A donor and its image at an impenetrable interface

Let r₁ and r₂ be the distances from z = −2 and z = 2 on the axis. An electron is kept to z > 0, with ψ = 0 on the boundary and H = −½∇² − 0.25/r₁ − 1/r₂ (its own image is neglected), in effective atomic units. Enclose E, the lowest level that is odd in y, in the continuum (y, z) plane.

Bounds are rounded outwards (lower ones down, upper ones up), as are the least and greatest ratios before they are added. Gaps come from the printed numbers.

Removing the wall and merging the charges gives E ≥ −25/72. Dropping the image and moving the wall up to the nucleus instead gives E ≤ −2/25.

With ξ, η = (r₁ ± r₂)/4 and ψ = y f(ξ)g(η), 2r₁r₂(H − ε)ψ/ψ = α(ξ) + β(η), where
  αf = (1 − ξ²)f″ − 3ξf′ − (8εξ² + 5ξ)f,
  βg = (η² − 1)g″ + 3ηg′ + (8εη² − 3η)g.
For positive f and g that vanish at the wall, min α + min β ≥ 0 proves E ≥ ε, and max α + max β ≤ 0 proves E ≤ ε, since (H − ε)ψ/ψ then has one sign (Barta). Write ε = −p²/8. Put t = (ξ − 1)/(ξ + 1) in f and η = 1 − t in g, with derivatives in t from now on. The form f = e^(−pξ)(ξ + 1)^σ u(t), with σ = 2.5/p − 1.5, keeps α bounded. When a quotient's numerator and denominator are expanded in t^j(1 − t)^(n − j), it is a weighted mean of the ratios of their coefficients.

At p = 1.33:
  35378αu = −(35378t − 70756t² + 35378t³)u″ − (53067 − 232100.96t − 9177t²)u′ + (6698.8642 − 11817t)u,
  u = 18 + t,
  α = (67512.5556 + 26093.8242t − 2640t²)/[35378(18 + t)],
  with ratios 67512.5556/636804 ≈ 0.1060, 161118.9354/1308986 ≈ 0.1231, 90966.3798/672182 ≈ 0.1353.
  βg = −(2t − t²)g″ − (3 − 3t)g′ − (4.7689 − 6.5378t + 1.7689t²)g, and a finite β needs g″(1) = 0,
  g = (1 − t)(14 − 8t + 5t² − 2t³ + t⁴) = 14 − 22t + 13t² − 7t³ + 3t⁴ − t⁵,
  β = (−0.7646 − 0.3196t + 20.0885t² − 35.622t³ + 8.311t⁴ + 10.0756t⁵ − 1.7689t⁶)/(14 − 8t + 5t² − 2t³ + t⁴),
  with ratios −0.7646/14 ≈ −0.0546, −4.9072/76 ≈ −0.0646, 7.0215/175 ≈ 0.0401, 26.244/218 ≈ 0.1204, 7.311/155 ≈ 0.0472, −6/60 ≈ −0.1000, 0/10 ≈ 0.0000.
Since 0.106 − 0.100 > 0, E ≥ −0.22112.

At p = 1.3:
  338αu = −(338t − 676t² + 338t³)u″ − (507 − 2147.6t − 117t²)u′ − (15.08 + 132t)u,
  u = 14 + t,
  α = (−718.12 + 284.52t − 15t²)/[338(14 + t)],
  with ratios −718.12/4732 ≈ −0.1518, −1151.72/9802 ≈ −0.1175, −448.6/5070 ≈ −0.0885.
  βg = −(2t − t²)g″ − (3 − 3t)g′ − (4.69 − 6.38t + 1.69t²)g,
  g = (1 − t)(17 − 10t + 6t² − 2t³ + t⁴) = 17 − 27t + 16t² − 8t³ + 3t⁴ − t⁵,
  β = (1.27 − 4.64t + 15.33t² − 27.44t³ + 7.41t⁴ + 9.76t⁵ − 1.69t⁶)/(17 − 10t + 6t² − 2t³ + t⁴),
  with ratios 1.27/17 ≈ 0.0747, 2.98/92 ≈ 0.0324, 11.18/211 ≈ 0.0530, 12.88/262 ≈ 0.0492, −10.28/186 ≈ −0.0553, −12/72 ≈ −0.1667, 0/12 ≈ 0.0000.
Since −0.088 + 0.075 < 0, E ≤ −0.21125.

Polynomials fitted to flatten α and β do better, and are checked exactly. Numerical solutions guide the fits and each ε. The ranges are taken at ε ≈ E, and gaps are relative to the free level's binding 2/9 for charge 1.
degree | range of α | range of β | lower | upper | relative gap | seconds
2 | 3.2e-5 | 4.7 | −0.37 | −0.09 | 1.3 | 0.2
3 | 1.6e-6 | 0.50 | −0.226 | −0.201 | 0.11 | 0.1
4 | 1.2e-7 | 0.28 | −0.223 | −0.209 | 0.063 | 0.1
6 | 1.5e-9 | 0.010 | −0.21625 | −0.21574 | 0.0023 | 0.1
8 | 3.0e-11 | 4.3e-4 | −0.216016 | −0.215994 | 9.9e-5 | 0.2
11 | 1.7e-13 | 3.3e-6 | −0.21600487 | −0.21600470 | 7.7e-7 | 0.2
α and β approach the separation constants −0.01436 and 0.01436 (uncertified).

Varying the nucleus's z:
nucleus's z | lower | upper
1.4 | −0.18817 | −0.18816
1.8 | −0.20800 | −0.20799
2 | −0.21601 | −0.21600
2.8 | −0.23594 | −0.23593